Three lower bounds compared for a sextic potential on the line

(a) A particle on the line has H = −d²/dx² + V with V = x⁶/2 + 4x⁴ + x²/4 (ħ²/2m = 1). E₀ is its lowest energy. Bound E₀ by a solvable potential, by a factorization and by Temple's inequality.
(b) As in (a), with V = x⁶/2 + 4x⁴ + 2x².

Bounds are rounded outwards (lower ones down, upper ones up), and energy variances are rounded up. Gaps, percentages and ratios of misses come from the rounded numbers as printed.

(a) The ground state has no node, so work among even states. By symmetry all formulas are written for x > 0.

The harmonic potential V₀ = 9x²/4 has levels eₙ = (3/2)(4n + 1). Since
  V − V₀ + 1/4 = x⁶/2 + 4x⁴ − 2x² + 1/4 = 4(x² − 1/4)² + x⁶/2 ≥ 0
min–max gives E₀ ≥ 3/2 − 1/4 = 5/4.

For real W(x), integrating ‖ψ′ + Wψ‖² by parts gives H = A†A + U, with A = d/dx + W and U = V + W′ − W² (W(0) = 0 leaves no boundary term). As A†A ≥ 0, E₀ ≥ inf U, and a number lies under U if the difference can be written with no negative term. With W = kx³ + bx² + ax, U = (1/2 − k²)x⁶ − 2bkx⁵ + (−2ak − b² + 4)x⁴ − 2abx³ + (−a² + 3k + 1/4)x² + 2bx + a, and inf U is largest near a = 1.75, b = 0.205 and k = 0.697. For W = 27x³/40 + 17x²/80 + 7x/4,
  W′ = 81x²/40 + 17x/40 + 7/4 and W² = 729x⁶/1600 + 459x⁵/1600 + 15409x⁴/6400 + 119x³/160 + 49x²/16
  U = 71x⁶/1600 − 459x⁵/1600 + 10191x⁴/6400 − 119x³/160 − 63x²/80 + 17x/40 + 7/4
  U − 87/50 = (x − 2/3)²[(71/1600)x²(x − 369/142)² + 431271x²/454400 + 819x/800 + 9/400] + 7x⁵/2400 + 943x⁴/57600 ≥ 0
so E₀ ≥ 87/50 = 1.74.

Let E₁ be the next level in this sector. The harmonic potential V₀ = 9x² has levels eₙ = 3(4n + 1). Since
  V − V₀ + 37/8 = x⁶/2 + 4x⁴ − 35x²/4 + 37/8 = (x² − 1)²(x²/2 + 37/8) + 3x⁴/8 ≥ 0
min–max gives E₁ ≥ 15 − 37/8 = 83/8. If E₁ ≥ ρ, then (H − E₀)(H − ρ) ≥ 0, so a state of mean energy η < ρ and variance σ² gives Temple's bounds η − σ²/(ρ − η) ≤ E₀ ≤ η.

For ψ = φ = e^(−5x²/4), (H − 5/2)ψ = (x⁶/2 + 4x⁴ − 6x²)φ. Averaging over the normalized φ², ⟨xⁿ⁺²⟩/⟨xⁿ⟩ = (n + 1)/5, so ⟨x²⟩ = 1/5, ⟨x⁴⟩ = 3/25, ⟨x⁶⟩ = 3/25, ⟨x⁸⟩ = 21/125, ⟨x¹⁰⟩ = 189/625 and ⟨x¹²⟩ = 2079/3125. Then
  (ψ, (H − 5/2)ψ) = ⟨x⁶/2 + 4x⁴ − 6x²⟩ = 3/50 + 12/25 − 6/5 = −33/50
  ‖(H − 5/2)ψ‖² = ⟨x¹²/4 + 4x¹⁰ + 10x⁸ − 48x⁶ + 36x⁴⟩ = 2079/12500 + 756/625 + 42/25 − 144/25 + 108/25 = 20199/12500
so η = 5/2 − 33/50 = 46/25 and σ² = 20199/12500 − (33/50)² = 7377/6250. Thus E₀ ≥ 46/25 − (7377/6250)/(83/8 − 46/25) > 1.701.

So 1.740 ≤ E₀ ≤ 1.840, a gap of 5.6% of the zero-point energy. Numerically (uncertified) E₀ ≈ 1.7980. On the same scale the lower bounds 1.250, 1.740 and 1.701 miss it by 30%, 3.2% and 5.4%, and the upper by 2.3%. Here the factorization comes 0.097/0.058 ≈ 1.7 times closer than Temple's inequality.

(b) The harmonic potential V₀ = 4x² has levels eₙ = 2(4n + 1). Since
  V − V₀ + 1/4 = x⁶/2 + 4x⁴ − 2x² + 1/4 = 4(x² − 1/4)² + x⁶/2 ≥ 0
min–max gives E₀ ≥ 2 − 1/4 = 7/4.

With W = kx³ + bx² + ax, U = (1/2 − k²)x⁶ − 2bkx⁵ + (−2ak − b² + 4)x⁴ − 2abx³ + (−a² + 3k + 2)x² + 2bx + a, and inf U is largest near a = 2.13, b = 0.115 and k = 0.702. For W = 7x³/10 + x²/8 + 17x/8,
  W′ = 21x²/10 + x/4 + 17/8 and W² = 49x⁶/100 + 7x⁵/40 + 957x⁴/320 + 17x³/32 + 289x²/64
  U = x⁶/100 − 7x⁵/40 + 323x⁴/320 − 17x³/32 − 133x²/320 + x/4 + 17/8
  U − 53/25 = (x − 2/3)²[(1/100)x²(x − 97/12)² + 979x²/7200 + 12811x/21600 + 9/800] + 1697x²/129600 + 17x/12150 ≥ 0
so E₀ ≥ 53/25 = 2.12.

The harmonic potential V₀ = 9x² has levels eₙ = 3(4n + 1). Since
  V − V₀ + 17/6 = x⁶/2 + 4x⁴ − 7x² + 17/6 = (x² − 2/3)²(x²/2 + 59/30) + (27/10)(x² − 23/27)² ≥ 0
min–max gives E₁ ≥ 15 − 17/6 = 73/6.

For ψ = φ = e^(−3x²/2), (H − 3)ψ = (x⁶/2 + 4x⁴ − 7x²)φ. Averaging over the normalized φ², ⟨xⁿ⁺²⟩/⟨xⁿ⟩ = (n + 1)/6, so ⟨x²⟩ = 1/6, ⟨x⁴⟩ = 1/12, ⟨x⁶⟩ = 5/72, ⟨x⁸⟩ = 35/432, ⟨x¹⁰⟩ = 35/288 and ⟨x¹²⟩ = 385/1728. Then
  (ψ, (H − 3)ψ) = ⟨x⁶/2 + 4x⁴ − 7x²⟩ = 5/144 + 1/3 − 7/6 = −115/144
  ‖(H − 3)ψ‖² = ⟨x¹²/4 + 4x¹⁰ + 9x⁸ − 56x⁶ + 49x⁴⟩ = 385/6912 + 35/72 + 35/48 − 35/9 + 49/12 = 10129/6912
so η = 3 − 115/144 = 317/144 and σ² = 10129/6912 − (115/144)² < 0.828. Thus E₀ ≥ 317/144 − 0.828/(73/6 − 317/144) > 2.118.

So 2.120 ≤ E₀ ≤ 2.202, a gap of 3.8% of the zero-point energy. Numerically (uncertified) E₀ ≈ 2.1526. On the same scale the lower bounds 1.750, 2.120 and 2.118 miss it by 19%, 1.5% and 1.6%, and the upper by 2.3%.